Contact forces on a line: energy bounds for ABC with masses 3 : 1 : 1

Particles on a continuous line, at zero total momentum, have H = Σpᵢ²/2mᵢ − Σgᵢⱼ δ(xᵢ − xⱼ), with ħ = 1, masses m_A = 3, m_B = 1 and m_C = 1, and couplings g_AC = 3, g_BC = 1 and g_AB = 1, 2 or 5. Bound the bottom E of the spectrum of ABC, and test its stability.

Bounds given as decimals are rounded outwards (lower ones down, upper ones up), and decimal values of ε down. Percentages come from the printed numbers.

Pairs. If the kinetic energy is shared out as Σaᵢⱼpᵢⱼ², with pᵢⱼ conjugate to xᵢ − xⱼ, each attractive pair contributes at least −g²/4a. With μ the reduced mass, the naive a = 1/(4μ) drops the pairs' overall motion, and Hall and Post's a = (mᵢ + mⱼ)/(2μΣm) does not. Their optimized version also mixes spectators' momenta into each pᵢⱼ (particles are numbered alphabetically). Percentages are gaps to the best upper bound, relative to its size.
For g_AB = 1, the attractive pairs AB, AC and BC get a = (1/3, 1/3, 1/2) and E ≥ −3/4 − 27/4 − 1/2 = −8 (75%), or a = (8/15, 8/15, 2/5) and E ≥ −15/32 − 135/32 − 5/8 = −85/16 (16%). With p₁₂ = (p₁ − p₂)/2 + (11/28)p₃, p₁₃ = (p₁ − p₃)/2 + (1/5)p₂ and p₂₃ = (p₂ − p₃)/2 − (9/32)p₁, the shares can be a = (0.3718, 0.6438, 0.3880), rounded down, and E ≥ −4.812 (5.1%).
For g_AB = 2, the attractive pairs AB, AC and BC get a = (1/3, 1/3, 1/2) and E ≥ −3 − 27/4 − 1/2 = −41/4 (69%), or a = (8/15, 8/15, 2/5) and E ≥ −15/8 − 135/32 − 5/8 = −215/32 (11%). With p₁₂ = (p₁ − p₂)/2 + (1/3)p₃, p₁₃ = (p₁ − p₃)/2 + (1/4)p₂ and p₂₃ = (p₂ − p₃)/2 − (1/8)p₁, the shares can be a = (0.51039, 0.60995, 0.30245), rounded down, and E ≥ −6.475 (6.9%).
For g_AB = 5, the attractive pairs AB, AC and BC get a = (1/3, 1/3, 1/2) and E ≥ −75/4 − 27/4 − 1/2 = −26 (79%), or a = (8/15, 8/15, 2/5) and E ≥ −375/32 − 135/32 − 5/8 = −265/16 (14%). With p₁₂ = (p₁ − p₂)/2 + (3/11)p₃, p₁₃ = (p₁ − p₃)/2 + (8/21)p₂ and p₂₃ = (p₂ − p₃)/2 + (5/27)p₁, the shares can be a = (0.63928, 0.54019, 0.19904), rounded down, and E ≥ −15.20 (4.6%).

Orderings. Cut space into the orderings of the particles, and split each contact's g into shares y and y′ for the two orderings that meet there. In one ordering, give the particles numbers u that step up by y from left to right. Completing the squares |∂ᵢΨ + 2mᵢuᵢΨ|², with Σmu shifted to 0, absorbs those shares and leaves the energy ε = −2[Σmu² − (Σmu)²/Σm], so E ≥ min ε. One choice is y = g/2. Another is Barta's, 2mᵢuᵢ = −∂ᵢ ln ψ for ψ = exp(−Σκᵢⱼ|xᵢ − xⱼ|) with κ = μg, and then ε is ψ's local energy. Mirror images are counted together.
For g_AB = 1, κ = 3/4 (AB), 9/4 (AC) and 1/2 (BC).
ordering | ε for y = g/2 | 2mu from ψ | its ε
ABC | −8/5 | −3, 1/4, 11/4 | −85/16
ACB | −38/5 | −3, 7/4, 5/4 | −61/16
BAC | −23/5 | −5/4, −3/2, 11/4 | −79/16
Halving is limited by ACB, where u = (0, 3/2, 2) and E ≥ −2[25/4 − (7/2)²/5] = −38/5 (66%). Barta's choice is limited by ABC, and gives E ≥ −85/16 (16%).
For g_AB = 2, κ = 3/2 (AB), 9/4 (AC) and 1/2 (BC).
ordering | ε for y = g/2 | 2mu from ψ | its ε
ABC | −4 | −15/4, 1, 11/4 | −53/8
ACB | −38/5 | −15/4, 7/4, 2 | −47/8
BAC | −32/5 | −2, −3/4, 11/4 | −47/8
Halving is limited by ACB, where u = (0, 3/2, 2) and E ≥ −2[25/4 − (7/2)²/5] = −38/5 (26%). Barta's choice is limited by ABC, and gives E ≥ −53/8 (9.4%).
For g_AB = 5, κ = 15/4 (AB), 9/4 (AC) and 1/2 (BC).
ordering | ε for y = g/2 | 2mu from ψ | its ε
ABC | −92/5 | −6, 13/4, 11/4 | −241/16
ACB | −38/5 | −6, 7/4, 17/4 | −265/16
BAC | −83/5 | −17/4, 3/2, 11/4 | −211/16
Halving is limited by ABC, where u = (0, 5/2, 3) and E ≥ −2[61/4 − (11/2)²/5] = −92/5 (27%). Barta's choice is limited by ACB, and gives E ≥ −265/16 (14%).

Best shares. Maximizing min ε, with y + y′ ≥ g at each contact, is a convex problem, whose solution is rounded here. The last column compares its multipliers with the orderings' probabilities in the best one-term trial state, each rounded so that they add up to 1. For g_AB = 1:
ordering | y | ε | probability
ABC | 0.58, 1.16 | −4.576 | 0.205 / 0.183
ACB | 1.46, −0.16 | −4.597 | 0.352 / 0.380
BAC | 0.42, 1.54 | −4.595 | 0.443 / 0.437
So E ≥ −4.597, and with six decimals in y, E ≥ −4.591 (0.24%, 0.05 s).
For g_AB = 2:
ordering | y | ε | probability
ABC | 1.083, 0.827 | −6.059 | 0.250 / 0.238
ACB | 1.498, 0.173 | −6.056 | 0.316 / 0.321
BAC | 0.917, 1.502 | −6.057 | 0.434 / 0.441
So E ≥ −6.059, and with six decimals in y, E ≥ −6.0570 (0.040%, 0.01 s).
For g_AB = 5:
ordering | y | ε | probability
ABC | 2.541, −0.163 | −14.55 | 0.330 / 0.328
ACB | 1.764, 1.163 | −14.56 | 0.231 / 0.221
BAC | 2.459, 1.236 | −14.56 | 0.439 / 0.451
So E ≥ −14.56, and with six decimals in y, E ≥ −14.550 (0.096%, 0.02 s).

Upper bounds. The state exp(−Σ c × gap between neighbours) is continuous if each rate c depends only on the two groups that the gap separates, and an ordering then has weight Π1/c, as does its mirror image.
For g_AB = 1, ψ has c = 3 (A|BC), 5/4 (B|AC) and 11/4 (C|AB), and the weighted mean of its ε gives E ≤ −73/16. Rates (3.1, 1.3, 2.7) give −4.572, and a sum of six such terms gives −4.580 (0.9 s).
For g_AB = 2, ψ has c = 15/4 (A|BC), 2 (B|AC) and 11/4 (C|AB), and the weighted mean of its ε gives E ≤ −6.051. Rates (3.7, 2, 2.7) give −6.0519, and a sum of six such terms gives −6.0546 (0.4 s).
For g_AB = 5, ψ has c = 6 (A|BC), 17/4 (B|AC) and 11/4 (C|AB), and the weighted mean of its ε gives E ≤ −14.51. Rates (5.9, 4.3, 2.9) give −14.526, and a sum of six such terms gives −14.536 (0.9 s).

Result. The same method bounds the fragments, whose energies are the break-up thresholds. For g_AB = 1, −4.591 ≤ E ≤ −4.580. The thresholds obey E(AC) ≥ −27/8, E(AB) ≥ −3/8 and E(BC) ≥ −1/4, so ABC is stable by at least 1.2. For g_AB = 2, −6.0570 ≤ E ≤ −6.0546. The thresholds obey E(AC) ≥ −27/8, E(AB) ≥ −3/2 and E(BC) ≥ −1/4, so ABC is stable by at least 2.6. For g_AB = 5, −14.550 ≤ E ≤ −14.536. The thresholds obey E(AB) ≥ −75/8, E(AC) ≥ −27/8 and E(BC) ≥ −1/4, so ABC is stable by at least 5.1.